Stretching zero-point energy of vinyl azide

Consider the 7 bonds of vinyl azide (SMILES C=CN=[N+]=[N-]), with the dihedral N–N–C–C near 180°, leaving out all other motion: 1 is C–C (1.338 Å, a = 1.84 Å⁻¹); 2 is C–N (1.406 Å, a = 2.02 Å⁻¹); 3 is N–N (1.230 Å, a = 2.6 Å⁻¹); 4 is N–N (1.137 Å, a = 2.45 Å⁻¹); 5 is C–H (1.097 Å, a = 1.93 Å⁻¹); 6 is C–H (1.091 Å, a = 1.9 Å⁻¹); 7 is C–H (1.092 Å, a = 1.9 Å⁻¹). With Δrᵢ a bond's extension and aᵢ its Morse parameter, let xᵢ = aᵢΔrᵢ ∈ ℝ, pᵢ = −i∂/∂xᵢ and yᵢ = 1 − exp(−xᵢ). Wilson's kinetic matrix and B3LYP/def2-SVP force constants, rounded and without couplings under 0.4%, give symmetric matrices g and f. In cm⁻¹, H = p·gp + y·fy, with

p·gp = 9.51p₁² + 10.6p₂² + 16.3p₃² + 14.5p₄² + 67.5p₅² + 65.5(p₆² + p₇²) − 5.5p₁p₂ − 5.2p₁p₅ − 4.9(p₁p₆ + p₂p₅ + p₆p₇) − 5.1p₁p₇ − 6.2p₂p₃ − 15p₃p₄,
y·fy = 72500y₁² + 36500y₂² + 43200y₃² + 81600y₄² + 36700y₅² + 39900y₆² + 39600y₇² + 9100y₁y₂ − 850y₁y₃ + 1100y₁y₅ + 620y₁y₇ + 4300y₂y₃ − 990y₂y₄ + 1700y₂y₅ + 8700y₃y₄ + 440y₄y₅.

Bound its lowest eigenvalue E. All claims are about this model, not about experiment.

Bounds, including any figure marked "at least", are rounded outwards (lower ones down, upper ones up); within lower bounds, ε and d·η/2 are rounded up, and the bonds' energies down. The percentages below come from the printed numbers.

Uncoupled, each bond would be a Morse oscillator with energy √(gᵢᵢfᵢᵢ) − gᵢᵢ/4, in all 827.969 + 619.363 + 835.067 + 1084.125 + 1557.053 + 1600.242 + 1594.153 = 8117.972. Since |2gᵢⱼpᵢpⱼ| ≤ ε(gᵢᵢpᵢ² + gⱼⱼpⱼ²) for ε = |gᵢⱼ|/√(gᵢᵢgⱼⱼ), and likewise for f, paying for the cross terms leaves the shares (0.421, 0.398, 0.276, 0.512, 0.805, 0.863, 0.859) of the gᵢᵢ and (0.886, 0.822, 0.863, 0.911, 0.96, 1, 0.994) of the fᵢᵢ. So E ≥ 506.12 + 354.72 + 408.41 + 741.03 + 1370.04 + 1487.66 + 1474.12 = 6342.1, and with one quantum in bond 2 the next level is at least 7045.21.

Completing a square with any vector field F(x) gives p·gp ≥ div F − F·g⁻¹F. Take F = N(y − η) for a matrix N with diagonal d, so that div F = Σdᵢ(1 − yᵢ), and put η = f⁻¹d/2. What remains is a quadratic form, and

E ≥ tr N − d·η/2 whenever f − Nᵀg⁻¹N ⪰ 0.

For N = diag(550.3, 389.8, 499.5, 796.2, 1451.1, 1512.4, 1506.2) that matrix has the pivots 36400, 19100, 20500, 10900, 2930, 3110, 3.45, and E ≥ 6705.5 − 47.70. The choice N = √(gf) makes the matrix vanish. Its trace is half the sum of the harmonic frequencies 1068.9, 1423.5, 1650.4, 2328.0, 3150.0, 3178.5, 3287.3, which before their rounding is at least 8043.32. It has d = (813.11, 595.45, 786.02, 1052.63, 1571.66, 1615.37, 1609.09) and η = (0.00499, 0.00664, 0.00821, 0.00600, 0.0211, 0.0202, 0.0203), whose unrounded values give d·η/2 ≤ 59.68.

From above, take the product of exp(−bᵢ(1 − mᵢ)xᵢ + bᵢyᵢ), with b = (87.31, 58.68, 51.48, 75.02, 23.32, 24.68, 24.59) and means ⟨y⟩ = m = (0.00509, 0.00696, 0.00879, 0.00618, 0.0212, 0.0203, 0.0203). Its energy is 4029.49 (kinetic) + 4029.30 (variances) + 60.83 (m·fm). Ritz's method multiplies it by polynomials in y. Each distance below is to the best opposite bound, 7983.64 or 7984.11, relative to the anharmonic correction 59.68.

method | bound | distance | time
N diagonal | ≥ 6657.80 | 2220% | 30 ms
N on bonds that meet (23 entries) | ≥ 7924.1 | 101% | 50 ms
N full (49 entries) | ≥ 7983.64 | 0.79% | 10 ms
degree 0 (1 function) | ≤ 8119.7 | 228% | 40 ms
degree 2 (36 functions) | ≤ 7994.0 | 17% | 50 ms
degree 4 (330 functions) | ≤ 7984.9 | 2.1% | 60 ms
degree 6 (1716 functions) | ≤ 7984.17 | 0.89% | 100 ms
degree 8 (6435 functions) | ≤ 7984.11 | 0.79% | 300 ms

Temple's inequality cannot start, since 7045.21 is 939 below the trial energy. So 7983.64 ≤ E ≤ 7984.11 for vinyl azide, and the uncoupled value is too high by at least 130.

Forcing some entries of N to zero, and maximizing its trace again, shows what the 5 kinds of pair with the largest |NᵢⱼNⱼᵢ| are worth; the loss is the fall in the lower bound. Couplings are relative to the geometric mean of the diagonal, and the correlation of the y's is the Ritz state's.

pairs | bonds | in g | in f | correlation | loss
(3,4) | N–N, N–N | −0.488 | 0.073 | −0.293 | 410
(2,3) | C–N, N–N | −0.236 | 0.054 | −0.156 | 110
(1,2) | C–C, C–N | −0.274 | 0.088 | −0.186 | 130
(1,6) | C–C, C–H | −0.098 | 0 | −0.048 | 99
(1,7) | C–C, C–H | −0.102 | 0.006 | −0.052 | 97

For other masses, recalculate the full N, and the Ritz value at degree 8 with b and m adapted to the new g. A deuteron on bond 5 makes g₅₅ = 36.37 and 7568.04 ≤ E ≤ 7568.52. A deuteron on bond 6 makes g₆₆ = 35.33 and 7559.54 ≤ E ≤ 7560.01. A deuteron on bond 7 makes g₇₇ = 35.33 and 7560.92 ≤ E ≤ 7561.39. In this model deuterium therefore prefers bond 6 (C–H), by at least 0.91 cm⁻¹.

Gaps and ratios use the printed bounds unless stated. Intermediate decimals and uncertified values are each rounded from full precision. The final lower bound is that of the full N, kept to eight decimals.